Temple and Schur bounds for Mn₄ as a butterfly

All 4 sites are Mn³⁺ (s = 2). H = Σ J Sᵢ·Sⱼ over 5 bonds (model values, cm⁻¹):
J = 24 on 1–4
J = 20 on 2–3
J = 10 on 1–2, 2–4
J = −4 on 1–3
Bound E(S), the lowest energy of total spin S, and find the ground state's spin.

Bounds are rounded outwards (lower ones down, upper ones up), and the squared elements w and the terms of Schur's sum are rounded up. Errors and differences come from the printed numbers.

With S(…) summing spins, H is H₀ = 24 S₁·S₄ − 4 S(1,4)·S₃ + 10 S(1,3,4)·S₂ plus V = 10 S₂·S₃ + 4 S₃·S₄. If S(1,4) and S(1,3,4) have spins a and b, H₀ has Kambe's levels ε = 14 a(a+1) − 7 b(b+1) + 5 S(S+1) − 162. Piece by piece,
  4 S₃·S(2,4) ≥ −4×2×(4 + 1) = −40
  6 S₂·S₃ ≥ −6×2×(2 + 1) = −36
Pairs in several pieces get their full J: 6 + 4 = 10 on 2–3. So V ≥ −40 − 36 = −76.

By Weyl, a sector's nth level is at least its nth ε − 76; ρ is this bound for n = 2. Its first Kambe state has ⟨H⟩ = η ≥ E, where each bond of V adds J × projection factors × the dot product of the groups it joins. V's squared elements w to other states follow from 6j symbols, and only nonzero ones are listed. Temple gives E ≥ η − Σw/(ρ − η) if η < ρ. The Schur complement gives E ≥ L if L < ρ and Σ w/(ε − 76 − L) ≤ η − L.

S = 0, 5 multiplets: (a, b) = (0, 2) at ε = −204, (1, 2) at −176, (2, 2) at −120, (3, 2) at −36, …
  η = −204 + 10×(−6) + 0 = −264, and ρ = −252.
  To (1, 2) at −176: w = 4²×12 = 192
  Temple: E ≥ −264 − 192/12 ≥ −280.00.
  Schur: L = −273.1 works, as 192/21.1 ≤ 9.1 ≤ 9.1.

S = 1, 12 multiplets: (a, b) = (1, 3) at ε = −208, (0, 2) at −194, (1, 2) at −166, (2, 3) at −152, …
  η = −208 + 10×(2/3)×(−8) + 4×(1/2)×2 = −772/3, between −257.334 and −257.333, and ρ = −270.
  To (1, 2) at −166: w = 10²×28/45 < 62.23
  To (2, 3) at −152: w = 4²×42/5 = 134.4
  Temple fails, as η ≥ ρ.
  Schur: L = −270.01 works, as 62.23/28.01 + 134.4/42.01 ≤ 2.222 + 3.2 = 5.422 ≤ 12.676. Only L < ρ stops L from rising, although V doesn't couple the first state to the second.

S = 2, 16 multiplets: (a, b) = (1, 3) at ε = −188, (2, 4) at −188, (0, 2) at −174, (1, 2) at −146, …
  η = −188 + 10×(2/3)×(−6) + 4×(1/2)×2 = −224. The lowest ε is degenerate, so Weyl's E ≥ −264 stands.

Diagonalization certifies −268.8264 ≤ E(0) ≤ −268.8263. Errors from that upper end, relative to η − E ≈ −264 + 268.8263 = 4.8263, with Schur and Ritz keeping the lowest Kambe states exactly:
  Weyl: ≥ −280 (232%)
  Temple: ≥ −280.00 (232%)
  1 state: ≥ −273.1 (89%), ≤ −264 (100%)
  2 states: ≥ −268.889 (1.3%), ≤ −268.71 (2.4%)
  3 states: ≥ −268.8266 (<0.01%), ≤ −268.8260 (<0.01%)
Second-order perturbation theory, −264 − 192/28 ≈ −270.86, is too low by 42% of η − E.

For other spins Weyl gives E(3) ≥ −234 from (1, 3), E(4) ≥ −194 from (1, 3), E(5) ≥ −144 from (1, 3), and no less for the rest. That leaves S = 0 and 1 open. With every sector diagonalized, E(0) ≤ −268.8263 and any other spin has E ≥ −261.093, so 0 is lowest, by at least 7.7333 cm⁻¹.